Two-dimensional H in a cavity of radius 1.5 and in an electric field of 5: bounding the mean square radius from both sides by a moment bootstrap

An electron moves in the xz plane at distance r from a nucleus of charge 1 fixed at the origin. An electric field of 5 is parallel to z. A hard wall confines it to r ≤ 1.5. E is the ground-state energy. In atomic units
  H = −∇²/2 + V, with V = 5z − 1/r.
Take it as known from a trial state that E ≤ −2.85907. The trial state's other means are not bounds, however. The task is to bound the mean square radius in the exact state, without a basis set.

The configurations are |z| ≤ r with r ≤ 1.5. The lowest state is unique and has no nodes, so it is a function of r and z. With Δ = ∇²,
  |∇r|² = 1, |∇z|² = 1, ∇r·∇z = z/r, Δr = 1/r, Δz = 0.
The quantity to bound is the mean of O = r². In the trial state, which comes from a large variational calculation, this mean is about 0.485 (computed).

Let ψ be the lowest state, ⟨X⟩ the mean of X with weight |ψ|², and g = ∇ ln ψ. For any function f, ⟨f(H − E)⟩ = 0, which after integrating by parts reads
  ⟨f|g|²/2 + f(V − E) − Δf/4⟩ = 0.
For any vector field Y, integrating by parts gives
  ⟨Y·g + div Y/2⟩ = 0,
where div(h∇v) = ∇h·∇v + hΔv. Here Y and ∇f must stay bounded near the charges, have no jumps, and grow at most like a power, so that no boundary term is left. The bootstrap keeps a few of these identities, forgets that they come from a wave function, and allows any probability distribution of the configuration and of g that satisfies them. The bound is the most extreme mean of any allowed distribution. An identity that this distribution already satisfies can't improve it alone. One that it violates may not either, if other distributions tie with it. To prove a bound, add the identities with multipliers, so that f and Y become sums. Completing the square in g gives
  ⟨f(V − E) − Δf/4 + div Y/2 − |Y|²/(2f)⟩ ≤ 0, provided that f ≥ 0.
As f ≥ 0, this stays true with E raised to −2.85907. Call the function in these brackets U. Then if O + U ≥ C everywhere, ⟨O⟩ ≥ C, and if O − U ≤ C everywhere, ⟨O⟩ ≤ C. “Proved” means that this was verified rigorously for all configurations by Bernstein subdivision. Proved bounds are rounded outwards. Limits are for ε → 0⁺, and a vanishing probability can still add to a mean that is large there. The distributions are rounded, so they meet even the kept identities only to within about 3% of their terms.

Each round scans a list of 27 simple identities (26 for the upper bound) for single additions, taking each f with its matching Y. It also looks for groups, by adding all the identities up to some degree and, if they gain, dropping the least useful in turn. It sets aside additions that gain too little, are numerically doubtful, or would bring more than 6 new identities or 14 in all. Of the rest it keeps the one with the largest estimate of ln(old gap/new gap)/(n + 1), even if another has a better bound. Here n is the number of identities added, and the gap is to the trial state's mean of O. Any other additions shown are picked afterwards, and only if their bounds are worse and don't nearly tie.

First the lower bound. Start with (1) and (2):
  (1) f = 1: ⟨|g|²⟩/2 + 5⟨z⟩ − ⟨1/r⟩ − E = 0.
  (2) Y = ∇r: ⟨∇r·g⟩ + ⟨1/r⟩/2 = 0.
With f = 0.04 and Y = 0.09∇r, ⟨O⟩ ≥ 0.03 is proved.

Round 1. Some of the candidate identities:
  (3) Y = ∇z: ⟨∇z·g⟩ = 0.
  (4) f = z: ⟨z|g|²⟩/2 + 5⟨z²⟩ − ⟨z/r⟩ − E⟨z⟩ = 0.
  (5) Y = z∇r: ⟨z∇r·g⟩ + ⟨z/r⟩ = 0.
  (6) Y = r∇r: ⟨r∇r·g⟩ + 1 = 0.
Adding identities to those kept so far would give (computed):
  (3): ⟨O⟩ ≥ 0.11
  (3), (4), (5) and (6): ⟨O⟩ ≥ 0.25
  (5): ⟨O⟩ ≥ 0.07
Keep (3), (4), (5) and (6). Leaving one of them out would give, for example (computed):
  (3), (4) and (5) alone: ⟨O⟩ ≥ 0.12
  (3), (4) and (6) alone: ⟨O⟩ ≥ 0.19
With f = 0.255 + 0.09z and Y = (0.51 + 0.4r + 0.4z)∇r + 0.25∇z, ⟨O⟩ ≥ 0.25 is proved.

Round 2. Some of the candidate identities:
  (7) Y = rz∇z: ⟨rz∇z·g⟩ + ⟨r⟩/2 + ⟨z²/r⟩/2 = 0.
  (8) f = r: ⟨r|g|²⟩/2 − ⟨1/r⟩/4 − 1 + 5⟨rz⟩ − E⟨r⟩ = 0.
  (9) Y = z∇z: ⟨z∇z·g⟩ + 1/2 = 0.
  (10) Y = r∇z: ⟨r∇z·g⟩ + ⟨z/r⟩/2 = 0.
  (11) Y = rz∇r: ⟨rz∇r·g⟩ + 3⟨z⟩/2 = 0.
Adding identities to those kept so far would give (computed):
  (7): ⟨O⟩ ≥ 0.290
  (8): ⟨O⟩ ≥ 0.272
  (9): ⟨O⟩ ≥ 0.260
  (10): no gain (meaning under about 1% of what is left to gain)
  (11): ⟨O⟩ ≥ 0.295
Keep (11). With f = 0.32 + 0.116z and Y = (0.64 + 0.4r + 0.66z − 0.34rz)∇r + 0.3∇z, ⟨O⟩ ≥ 0.288 is proved.

Round 3. Some of the candidate identities:
  (12) Y = r²∇r: ⟨r²∇r·g⟩ + 3⟨r⟩/2 = 0.
  (13) Y = r²∇z: ⟨r²∇z·g⟩ + ⟨z⟩ = 0.
  (14) Y = r³∇r: ⟨r³∇r·g⟩ + 2⟨r²⟩ = 0.
  (15) Y = r³∇z: ⟨r³∇z·g⟩ + 3⟨rz⟩/2 = 0.
  (16) Y = z²∇z: ⟨z²∇z·g⟩ + ⟨z⟩ = 0.
Adding identities to those kept so far would give (computed):
  (8), (10), (12), (13), (14) and (15): ⟨O⟩ ≥ 0.442
  (8): ⟨O⟩ ≥ 0.303
  (10): ⟨O⟩ ≥ 0.297
  (16): no gain
  (12): no gain
Keep (8), (10), (12), (13), (14) and (15). Leaving one of them out would give, for example (computed):
  (8), (10), (12), (13) and (15) alone: ⟨O⟩ ≥ 0.383
  (8), (10), (12), (13) and (14) alone: ⟨O⟩ ≥ 0.395
With f = 0.7909 − 0.505r + 0.009z and Y = (1.348 − 1.24r + 0.019z + 1.4r² + 0.03rz − 0.7r³)∇r + (0.412 + 1.5r − 2.35r² + 0.77r³)∇z, ⟨O⟩ ≥ 0.44 is proved.
One more round was tried, but did not end in a better proved bound.

Now the upper bound. Start with (1) and (2).
These alone give nothing beyond the range of O itself (computed).

Round 1. Some of the candidate identities:
  (17) f = r²: ⟨r²|g|²⟩/2 − 1 − ⟨r⟩ + 5⟨r²z⟩ − E⟨r²⟩ = 0.
Adding identities to those kept so far would give (computed):
  (9): no gain
  (6), (12) and (17): ⟨O⟩ ≤ 1.73
  (10): no gain
  (6) and (8): no gain
  (6): no gain
Keep (6), (12) and (17). Leaving one of them out would give, for example (computed):
  (6) and (17) alone: no gain
  (6) and (12) alone: ⟨O⟩ ≤ 1.92
With f = 0.23 − 0.1r² and Y = (0.78 − 2r + r²)∇r, ⟨O⟩ ≤ 1.76 is proved.

Round 2. Some of the candidate identities:
  (18) f = r³: ⟨r³|g|²⟩/2 − 9⟨r⟩/4 − ⟨r²⟩ + 5⟨r³z⟩ − E⟨r³⟩ = 0.
Adding identities to those kept so far would give (computed):
  (3): no gain
  (10): no gain
  (8) and (18): ⟨O⟩ ≤ 1.25
  (9): no gain
Keep (8) and (18). Leaving one of them out would give, for example (computed):
  (8) alone: ⟨O⟩ ≤ 1.66
  (18) alone: ⟨O⟩ ≤ 1.47
With f = 1.11 − 4r + 4.59r² − 1.6r³ and Y = (0.3 − 0.8r + 0.5r²)∇r, ⟨O⟩ ≤ 1.28 is proved.
One more round was tried, but did not end in a better proved bound.

Together, 0.44 ≤ ⟨O⟩ ≤ 1.28.